Choosing moments to bound the energy of a C₁₄H₁₂ hydrocarbon with two hexagons in the Hubbard model

The molecule is C₁₄H₁₂, with the SMILES C=C1C(=C)C(=C)C2=CC=CC=C2C1=C. Its 14 carbons, numbered in that order, have one π orbital each, and the 15 bonds are 1–2–3–4, 5–6, 7–8–…–14, 2–13, 3–5, 5–7 and 7–12. The Hamiltonian is H = −t Σ hᵢⱼ + U Σ nᵢ↑nᵢ↓, where hᵢⱼ = Σσ (c†ᵢσ cⱼσ + h.c.) hops along a bond. Here t = 1 and U = 3, so energies are in units of t.

E₀ is the lowest energy of this finite lattice model with 14 π electrons. Which of 10 families of constraints raise a lower bound on it most cheaply?

Bounds are rounded outwards (lower ones down, upper ones up). Unless stated otherwise, gaps and percentages come from the printed numbers.

The Hückel levels are ±2.463, ±1.861, ±1.642, ±1.212, ±0.908, ±0.499 and ±0.485, so 14 free electrons close a shell below a gap of 0.970, at a total of −18.14. With the interaction, the best determinant found, which breaks spin symmetry with |n↑ − n↓| up to 0.80, gives E₀ ≤ −8.6481, and a matrix-product state of bond dimension 200 gives E₀ ≤ −10.1099. Their difference, 1.4618, serves as the correlation energy.

A ground state makes the matrix ⟨A†B⟩ positive semidefinite for A, B in any list of operators, and has ⟨A†(Σnᵢ − 14)⟩ = 0, so the least ⟨H⟩ under these conditions is a lower bound. The first list has 1, cᵢσ, nᵢ, nᵢ↑nᵢ↓, cᵢ↑cᵢ↓, the spins Sᵢ and their adjoints. Averaging over spin rotations, particle–hole conjugation and the twofold symmetry of H leaves 231 unknown moments, and the bound is −18.1367, which up to rounding is no better than dropping the interaction. No state has the optimal moments found. They make atom 2 empty, single and double with probabilities p₀ = 0.000, p₁ = 1.000 and p₂ = 0.000, for which Cauchy–Schwarz limits √(⟨h₁₂⟩² + ⟨h₂₃⟩² + ⟨h₂,₁₃⟩²) to √(8p₁)(√p₀ + √p₂) = 0.00, yet they have √(1.660² + 0.773² + 0.771²) = 1.99.

At atom 2 the equations of motion are
  [c₂↑, H] = −c₁↑ − c₃↑ − c₁₃↑ + 3n₂↓c₂↑,
  [n₂↓c₂↑, H] = 3n₂↓c₂↑ − (n₂↓c₁↑ − S⁻₂c₁↓ + c†₁↓c₂↑c₂↓) − (n₂↓c₃↑ − S⁻₂c₃↓ + c†₃↓c₂↑c₂↓) − (n₂↓c₁₃↑ − S⁻₂c₁₃↓ + c†₁₃↓c₂↑c₂↓).
They suggest some of these 10 candidates, each taken together with adjoints, spin-rotated images and i ↔ j:
- Hubbard operators: nᵢ↓cᵢ↑ on the 14 atoms
- singlet pairs: cᵢ↑cⱼ↓ − cᵢ↓cⱼ↑ on the 15 bonds
- triplet pairs: cᵢ↑cⱼ↑ on the 15 bonds
- spin-dressed electrons: Sᶻᵢcⱼ↑ + S⁻ᵢcⱼ↓ on the 15 bonds
- charge-dressed electrons: nᵢcⱼ↑ on the 15 bonds
- spin twists: Sᵢ×Sⱼ on the 15 bonds
- assisted hops: Σσ (nᵢ,−σ − ½)c†ᵢσ cⱼσ on the 15 bonds
- distant pairs: cᵢσ cₖσ′ on the 22 pairs i, k two bonds apart
- two-site density matrices: ρ ⪰ 0 on the 15 bonds
- three-site density matrices: ρ ⪰ 0 on the 22 connected triples

Each round tries every candidate left. The table gives the share of the remaining gap that it closes, and in brackets the moments that it adds. Of those that close at least 2% and a third of the round's largest share, the best per added moment is kept. A row ends when its family is kept. We stop after six rounds. Figures for sets whose bounds aren't printed use unrounded values.

candidate | round 1 | round 2 | round 3 | round 4 | round 5 | round 6
Hubbard operators | 88% (70) | 82% (61)
singlet pairs | 47% (57) | 26% (57) | 0% (57) | 0% (57) | 0% (57) | 0.4% (46)
triplet pairs | 0% (57) | 0% (57) | 0% (57) | 0% (57) | 0% (57) | 0% (46)
spin-dressed electrons | 0% (199) | 42% (190) | 56% (280)
charge-dressed electrons | 61% (199) | 41% (190) | 20% (280) | 7% (446) | 7% (446) | 12% (391)
spin twists | 0% (57) | 16% (57) | 0% (57) | 12% (57)
assisted hops | 43% (599) | 27% (590) | 0% (590) | 0% (590) | 0.1% (590) | 0.1% (480)
distant pairs | 0% (396) | 5% (396) | 0% (374) | 8% (374) | 0% (374) | 0% (363)
two-site density matrices | 36% (9)
three-site density matrices | 68% (405) | 50% (396) | 6% (374) | 23% (319) | 12% (308)

round | added | moments | largest block | seconds for the kept set | E₀ ≥ | gap/correlation energy
1 | two-site density matrices | 240 | 8 | 0.2 | −15.2814 | 354%
2 | Hubbard operators | 301 | 14 | 0.2 | −11.0642 | 65%
3 | spin-dressed electrons | 581 | 29 | 0.7 | −10.5311 | 29%
4 | spin twists | 638 | 29 | 0.8 | −10.4789 | 25%
5 | three-site density matrices | 946 | 29 | 1.4 | −10.4339 | 22%
6 | charge-dressed electrons | 1337 | 44 | 4.3 | −10.3952 | 20%

The spin-dressed electrons work together with the two-site density matrices: they raise the bound by under 0.001 in round 1, but by 2.190 in round 2. Once the Hubbard operators are in, the gain from three-site density matrices falls from 2.588 to 0.061. Leaving one family out of the final set multiplies its gap by 1.00 (two-site density matrices), 2.9 (Hubbard operators), 2.4 (spin-dressed electrons), 1.00 (spin twists), 1.20 (three-site density matrices) and 1.14 (charge-dressed electrons).

Here are some uncertified moments of the optima found, beside the symmetry-averaged trial state's. Spin correlations are left out where the energy needn't fix them yet.

moment | round 1 | round 2 | round 6 | trial state
⟨n₁↑n₁↓⟩ | 0.047 | 0.071 | 0.093 | 0.100
⟨n₂↑n₂↓⟩ | 0.047 | 0.132 | 0.146 | 0.147
⟨n₅↑n₅↓⟩ | 0.050 | 0.133 | 0.146 | 0.148
⟨n₆↑n₆↓⟩ | 0.050 | 0.071 | 0.093 | 0.102
⟨n₇↑n₇↓⟩ | 0.046 | 0.130 | 0.151 | 0.161
⟨n₈↑n₈↓⟩ | 0.063 | 0.115 | 0.134 | 0.145
⟨n₉↑n₉↓⟩ | 0.063 | 0.119 | 0.135 | 0.145
⟨h₁₂⟩ | 1.163 | 1.256 | 1.319 | 1.373
⟨h₂₃⟩ | 1.072 | 0.820 | 0.763 | 0.703
⟨h₂,₁₃⟩ | 1.131 | 0.818 | 0.762 | 0.707
⟨h₅₆⟩ | 1.203 | 1.252 | 1.307 | 1.382
⟨h₅₇⟩ | 1.027 | 0.831 | 0.780 | 0.695
⟨h₇₈⟩ | 1.141 | 1.059 | 1.089 | 1.106
⟨h₇,₁₂⟩ | 1.089 | 0.959 | 1.007 | 1.054
⟨S₁·S₂⟩ | – | – | −0.417 | −0.435
⟨S₂·S₃⟩ | – | – | −0.126 | −0.105
⟨S₂·S₁₃⟩ | – | – | −0.125 | −0.107
⟨S₅·S₆⟩ | – | – | −0.411 | −0.437
⟨S₅·S₇⟩ | – | – | −0.131 | −0.094
⟨S₇·S₈⟩ | – | – | −0.258 | −0.245

With the multipliers checked in interval arithmetic, the families kept give −10.3952 ≤ E₀ ≤ −10.1099. For other values of U, here is the bracket with the first list and Hubbard operators, and the share of it that one more family closes.

U | 1 | 2 | 4 | 8 | 16
E₀ ≤ | −14.914 | −12.250 | −8.432 | −4.791 | −2.490
E₀ ≥ | −15.092 | −12.812 | −9.687 | −6.292 | −3.549
singlet pairs | 0% | 0% | 0% | 0% | 0%
triplet pairs | 0% | 0% | 0% | 0% | 0%
spin-dressed electrons | 57% | 58% | 54% | 54% | 57%
charge-dressed electrons | 25% | 21% | 20% | 20% | 17%
spin twists | 0% | 0% | 0% | 0% | 0%
assisted hops | 0% | 0% | 0% | 0% | 0%
distant pairs | 0% | 0% | 0% | 0% | 0%
two-site density matrices | 0% | 0% | 0% | 0% | 0%
three-site density matrices | 4% | 5% | 8% | 15% | 23%